Barta bounds for the 5dσ level of CaH²⁰⁺ at R = 0.4

An electron in ℝ³ has H = −½Δ − 20/r_A − 1/r_B in atomic units, with A and B fixed 0.4 apart. With ξ = (r_A+r_B)/0.4 and η = (r_B−r_A)/0.4, 5dσ is f(ξ)g(η), where f has 2 nodes and g has 2 nodes. We enclose its energy E without any integral.

Bounds are rounded outwards (lower ones down, upper ones up). Gaps come from the printed bounds.

For E = −(25/2)p², 2r_Ar_B(H−E) acts on fg as the sum of
X = −(ξ²−1)∂² − 2ξ∂ + p²(ξ²−1) − 8.4ξ and Y = −(1−η²)∂² + 2η∂ + p²(1−η²) − 7.6η.
X's third eigenvalue α and Y's third β grow with p and cancel at 5dσ, so α + β ≥ 0 at some p proves E ≥ −(25/2)p². Barta's inequality, applied between the nodes, keeps them within the ranges of Xf/f and Yg/g for trial functions with the right numbers of nodes. These ratios have poles unless Xf and Yg vanish at the nodes.

From below, take p = 0.8502, t = (ξ−1)/(ξ+1) in [0,1), and f = (ξ+1)^(3.9401) e^(−0.8502ξ)h(t). Then Xf/f has the term (1.7004×4.9401 − 8.4)ξ ≥ 0.00014604, and the rest is −10.6398 − 15.5244t − [t(1−t)²h″ + (1 + 2.4794t − 6.8802t²)h′]/h. Put h = (t−0.41577)(t−0.68982)exp(∫v dt) with v ≈ 0.8160 − 0.3172t, which makes Xf vanish at 0.41577 and 0.68982. That makes the rest
−7.6010 − 0.8174t + 2.5150t² − 2.3983t³ + 0.7190t⁴ − 0.1006t⁵,
whose turning and end values are −7.6010 at t = 0, −7.6832 at 0.23, −7.6070 at 0.73 and −7.6832 at 1. Adding the ξ term's 0.00014604, α ≥ −7.684.
Put g = (η−0.0208)(η−0.8166)exp(∫v dη) with v = ℓ + (η−0.0208)(η−0.8166)(0.0447), where ℓ ≈ 1.2796 − 0.1042η has the least degree that makes Yg vanish at 0.0208 and 0.8166. Then Yg/g = 0.7228 − 7.6η − 0.7228η² − (1−η²)(1.4976 − 0.2734η + 0.1345η² − 0.0127η³ + 0.0020η⁴) + 2η(1.2803 − 0.1417η + 0.0447η²) − (−8.4958 − 4.7649η + 0.4919η² − 0.1788η³), the last bracket coming from differentiating the factor (η−0.0208)(η−0.8166). That is
7.7210 − 0.0010η − 0.1350η² + 0.0075η³ + 0.1325η⁴ − 0.0127η⁵ + 0.0020η⁶,
whose turning and end values are 7.7268 at η = −1, 7.6872 at −0.70, 7.7210 at −0.004, 7.6865 at 0.72 and 7.7143 at 1. So β ≥ 7.686, α + β ≥ 0.002, and E ≥ −(25/2)(0.8502)² ≥ −9.036. Here and below, coefficients are shown rounded, but each step and value uses the exact ones.

From above, take p = 0.8458, and f = (ξ+1)^(3.9657) e^(−0.8458ξ)h(t). Then Xf/f has the term (1.6916×4.9657 − 8.4)ξ ≤ −0.00002188, and the rest is −10.6741 − 15.7268t − [t(1−t)²h″ + (1 + 2.5482t − 6.9314t²)h′]/h. Put h = (t−0.4213)(t−0.69257)exp(∫v dt) with v ≈ 0.8653 − 0.3972t, which makes Xf vanish at 0.4213 and 0.69257. That makes the rest
−7.7219 − 0.6874t + 2.6463t² − 3.0484t³ + 1.0029t⁴ − 0.1578t⁵,
whose turning and end values are −7.7219 at t = 0, −7.7766 at 0.18, −7.7220 at 0.58 and −7.9663 at 1. Adding the ξ term's −0.00002188, α ≤ −7.721.
Put g = (η−0.0198)(η−0.8166)exp(∫v dη) with v = ℓ + (η−0.0198)(η−0.8166)(0.0518), where ℓ ≈ 1.2768 − 0.0989η has the least degree that makes Yg vanish at 0.0198 and 0.8166. Then Yg/g = 0.7154 − 7.6η − 0.7154η² − (1−η²)(1.4901 − 0.2598η + 0.1526η² − 0.0147η³ + 0.0027η⁴) + 2η(1.2776 − 0.1422η + 0.0518η²) − (−8.4861 − 4.7345η + 0.4823η² − 0.2072η³)
= 7.7114 − 0.0504η − 0.1446η² + 0.0657η³ + 0.1499η⁴ − 0.0147η⁵ + 0.0027η⁶,
whose turning and end values are 7.7188 at η = −1, 7.6915 at −0.75, 7.7156 at −0.17, 7.6608 at 0.65 and 7.7199 at 1. So β ≤ 7.720, α + β ≤ −0.001, and E ≤ −(25/2)(0.8458)² ≤ −8.942.

At p = 0.8502, α's floor −7.684 becomes −8.39 with the node 0.41577 at 0.40577, −9.52 with the node 0.41577 at 0.42577, −14.94 with the node 0.68982 at 0.67982 and −9.62 with the node 0.68982 at 0.69982. At p = 0.8502, β's floor 7.686 becomes 6.66 with the node 0.0208 at −0.0292, 6.70 with the node 0.0208 at 0.0708, 3.54 with the node 0.8166 at 0.7666, 2.95 with the node 0.8166 at 0.8666 and 7.58 without the coefficient 0.0447. Without (ξ+1)^(3.9401), Xf/f would fall like −6.6996ξ and give no bound.

Tuning p, the nodes and the polynomials in the two exponents, of the listed degrees in t and η, gives these bounds on E. It starts from a fit to the finite-difference results below. The slack is how far the floors lie under α and β at the true p.
degrees | lower | upper | gap/(−E) | slack under α, β | time
2, 2 | −9.08 | −8.87 | 2.3% | 0.04, 0.07 | 0.1 s
2, 3 | −9.033 | −8.945 | 0.98% | 0.04, 0.01 | 0.1 s
3, 4 | −8.997 | −8.982 | 0.17% | 0.003, 0.003 | 0.1 s
3, 5 | −8.996 | −8.984 | 0.13% | 0.003, 0.0007 | 0.1 s
4, 6 | −8.9931 | −8.9917 | 0.016% | 0.0008, 0.0001 | 0.1 s
5, 8 | −8.99237 | −8.99220 | 0.0019% | 7×10⁻⁵, 4×10⁻⁶ | 0.1 s
6, 10 | −8.992322 | −8.992298 | 0.00027% | 2×10⁻⁵, <10⁻⁶ | 0.2 s

Finite differences, uncertified, give E ≈ −8.99231 and α = −β ≈ −7.698, with f vanishing at t ≈ 0.418 and 0.691 and g vanishing at η ≈ 0.021 and 0.816.